²²Ne in the d5/2–s1/2–d3/2 shell model with a contact force, spin 2

²²Ne is modelled as two protons and four neutrons outside an inert ¹⁶O core, in the finite basis of the orbits 0d5/2, 1s1/2 and 0d3/2 at ε = 0, 0.9 and 5.1 MeV. They interact only through the contact force −C b³ δ(r₁ − r₂), for oscillator orbitals of length b, with C = 60 MeV for pairs of isospin 0 and 80 MeV for isospin 1. Bound E, the lowest of the 777 levels with spin I = 2.

Bounds are rounded outwards (lower ones down, upper ones up). Gaps come from the printed numbers.

Diagonal elements of the interaction V, in MeV:
d5/2–d5/2, J = 0…5: −4.00, −1.63, −0.91, −0.91, −0.38, −1.43
d5/2–s1/2, J = 2, 3: −0.48, −1.19 (T = 0) and −0.95, 0 (T = 1)
d5/2–d3/2, J = 1…4: −3.60, −1.43, −0.74, −1.43 (T = 0) and 0, −0.46, 0, −1.52 (T = 1)
s1/2–s1/2, J = 0, 1: −3.25, −2.44
s1/2–d3/2, J = 1, 2: −1.19, −0.71 (T = 0) and 0, −0.63 (T = 1)
d3/2–d3/2, J = 0…3: −2.67, −1.20, −0.53, −1.20
Between J = 0 pairs in d5/2, s1/2, d3/2, V ≈ [−4.00, −1.37, −3.27; −1.37, −3.25, −1.12; −3.27, −1.12, −2.67].

Average over all determinants of protons (d5/2)², neutrons (d5/2)⁴. Pair counts times means of the unrounded V, isospin 0 then 1, are (14/3)·(−1.286) + (31/3)·(−0.800) for d5/2–d5/2. With Σε = 0, this centroid, taken without regard to spin, is −14.27.

H is the sum over 15 pairs of V + (ε₁ + ε₂)/5, whose lowest eigenvalues, with their (J, T), are at least −6.785 (0, 1), −4.878 (1, 0), −2.385 (2, 1) and −2.114 (0, 1). So E ≥ 15·(−6.785) ≥ −101.78. By Yang's bound one pair state holds at most 6·20/(2·24) = 5/2 pairs, so filling the multiplets gives E ≥ (15/2)·(−6.785) + (15/2)·(−4.878) ≥ −87.48.

Minimizing ⟨H⟩ over two-body density matrices that obey necessary conditions gives a lower bound. Coupled to good angular momentum, the matrix has 63 entries, with ⟨I²⟩ = 6 (which fixes the spin only on average) and ⟨T²⟩ ≥ 2. D, Q and G require ⟨O†O⟩ ≥ 0 for O = aa, a†a† and a†a, and T1 and T2 require ⟨O†O + OO†⟩ ≥ 0 for a†a†a† and a†a†a, in blocks labelled by the rank and isospin of O. Where a row's optimum clearly violates a block not yet imposed, one is named. The last row gives up isospin averaging, to fix exactly Z = 2 valence protons.
conditions | blocks, largest size | E ≥ | gap | violated eigenvalue | time
D | 10, 5 | −72.20 | 471% | G(1, 0): −1.5 | 30 ms
DQ | 20, 5 | −72.20 | 471% | G(1, 0): −1.5 | 40 ms
DG | 22, 8 | −31.92 | 74% | T2(3/2, 1/2): −0.12 | 50 ms
DQG | 32, 8 | −31.92 | 74% | T2(3/2, 1/2): −0.12 | 40 ms
+T1 | 45, 22 | −31.92 | 74% | T2(3/2, 1/2): −0.12 | 90 ms
+T2 | 60, 66 | −29.00 | 45% | – | 0.6 s
+sharp Z | 64, 130 | −27.50 | 30% | – | 14 s
From above, diagonalization (3,456 states, 0.1 s) gives −24.42. So −27.50 ≤ E ≤ −24.42 MeV, with the lower bound from the +sharp Z row, whose own certificate isn't printed. Gaps to that upper bound are shares of 10.15 MeV, the trial state's gain below the centroid.

In the trial state, the DQG certificate's squares make up its gap of 7.50 MeV (G 75%, D 25%). Of its 12 G blocks, these matter most. Listed, from unrounded values, are the lowest eigenvalue at the DQ optimum, the MeV lost if the block is dropped, its squares' value in the trial state, and the main transitions in its leading square.
block | eigenvalue | loss | value | transitions
(1, 0) | −1.53 | 7.4 | 0.73 | 47% d3/2→d5/2, 26% d3/2→d3/2, 12% d5/2→d3/2
(3, 0) | −0.77 | 5.2 | 1.88 | 40% d3/2→d5/2, 28% d5/2→d5/2, 26% d3/2→d3/2
(2, 0) | −0.83 | 3.4 | 1.49 | 47% d3/2→s1/2, 25% s1/2→d5/2, 18% d5/2→s1/2
(1, 1) | −0.51 | 1.1 | 1.49 | 48% d3/2→d5/2, 20% d5/2→d5/2, 15% s1/2→s1/2
(4, 0) | −0.42 | 0.011 | 0.06 | 77% d3/2→d5/2, 23% d5/2→d3/2

The orbits' occupations (uncertified), and the number of pairs in the fullest J = 0 isotriplet:
optimum | d5/2 | s1/2 | d3/2 | pairs
DQ | 3.52 | 1.53 | 0.95 | 10.07
DQG | 4.00 | 1.30 | 0.70 | 2.29
+T1 | 4.00 | 1.30 | 0.70 | 2.29
+T2 | 4.27 | 1.14 | 0.59 | 2.10
diagonalization | 4.36 | 1.14 | 0.50 | 1.59

The lowest level of each of these spins, with the same H, has these two lower bounds and upper bound:
I | DQG | +T2, proton number fixed exactly | E ≤
0 | −32.48 | −28.27 | −27.76
2 | −31.92 | −27.50 | −24.42
4 | −30.33 | −25.54 | −22.41
6 | −27.66 | −22.10 | −18.70
8 | −23.76 | −16.92 | −14.66
10 | −17.25 | −9.34 | −9.33
Above the I = 0 level, I = 2 lies at 0.26 to 3.85, I = 4 lies at 2.22 to 5.86 and I = 6 lies at 5.66 to 9.57 MeV, and I = 8 and 10 lie above it too. A mixture of the I = 0 and 10 trial states has the same ⟨I²⟩ as I = 2 and an energy of at most −26.75, so no further positivity condition could lift that spin's bound above that energy.